Uncertainty principles compared for a linear-plus-quartic potential in three dimensions

A particle in three dimensions has H = −∇² + V with V = r⁴/4 + r/2 (ħ²/2m = 1). E₀ is its lowest energy with angular momentum ℓ = 1. Find which inequalities for the kinetic energy T bound E₀, and how well.

Bounds are rounded outwards (lower ones down, upper ones up). Gaps and percentages come from the rounded numbers as printed.

Writing ψ = rYf(r), with Y a spherical harmonic, makes f a radial function in 5 dimensions, with ∇²f = f″ + 4f′/r and weight r⁴.

The radial field r^q has divergence (q + 4)r^(q − 1), so Cauchy–Schwarz gives 4T⟨r^(2q)⟩ ≥ (q + 4)²⟨r^(q − 1)⟩². The power means ⟨r^k⟩^(1/k) grow with k.

Hardy, q = −1. T ≥ (9/4)⟨1/r²⟩, so H ≥ U = r⁴/4 + r/2 + 9/(4r²), and
  r²(U − 53/20) = r⁶/4 + r³/2 − 53r²/20 + 9/4 = r(r − 5/4)²(r³/4 + 5r²/8 + 75r/64 + 157/64) + (8457/5120)(r − 7/6)² + 27r/1280 + 109/61440 ≥ 0
gives E₀ ≥ 53/20 = 2.65.

Coulomb, q = 0. With s = 1/⟨1/r⟩, T ≥ 4/s², while ⟨r⁴⟩ ≥ s⁴ and ⟨r⟩ ≥ s. So ⟨H⟩ ≥ F = s⁴/4 + s/2 + 4/s², and
  s²(F − 29/8) = s⁶/4 + s³/2 − 29s²/8 + 4 = (s − 4/3)²(s⁴/4 + 2s³/3 + 4s²/3 + 155s/54 + 427/648) + (s − 271/162)² + 791/26244 ≥ 0
gives E₀ ≥ 29/8 > 3.62.

Intermediate, q = 1/2. With s = ⟨r⟩, ⟨1/√r⟩² ≥ 1/s and T ≥ 81/(16s²), while ⟨r⁴⟩ ≥ s⁴ and ⟨r⟩ = s. So ⟨H⟩ ≥ F = s⁴/4 + s/2 + 81/(16s²), and
  s²(F − 67/16) = s⁶/4 + s³/2 − 67s²/16 + 81/16 = s(s − 7/5)²(s³/4 + 7s²/10 + 147s/100 + 811/250) + (4029/2000)(s − 19/12)² + 2101s/100000 + 1177/96000 ≥ 0
gives E₀ ≥ 67/16 > 4.18.

Heisenberg, q = 1. With s = √⟨r²⟩, T ≥ 25/(4s²). But ⟨r⟩ ≤ s points the wrong way for r/2, so the minimum of s⁴/4 + s/2 + 25/(4s²), about 4.792, is not shown to be a bound.

Upper bound. The mean energy of any trial state is at least E₀. The state f = e^(−a²r²/2) has ⟨rⁿ⁺²⟩/⟨rⁿ⟩ = (n + 5)/(2a²) and ⟨r⟩ = 8/(3√π·a), and kinetic energy 5a²/2. So ⟨H⟩ = 5a²/2 + 35/(16a⁴) + 4/(3√π·a), which has a minimum near a = 1.12, and a = 9/8 gives E₀ ≤ 405/128 + 8960/6561 + 32/(27√π) < 5.20.

So 4.18 ≤ E₀ ≤ 5.20, a gap of 20% of the height above the bottom of the well. Numerically (uncertified) E₀ ≈ 5.167. On the same scale the lower bounds 2.65, 3.62 and 4.18 miss it by 49%, 30% and 19%, and the upper by 0.64%.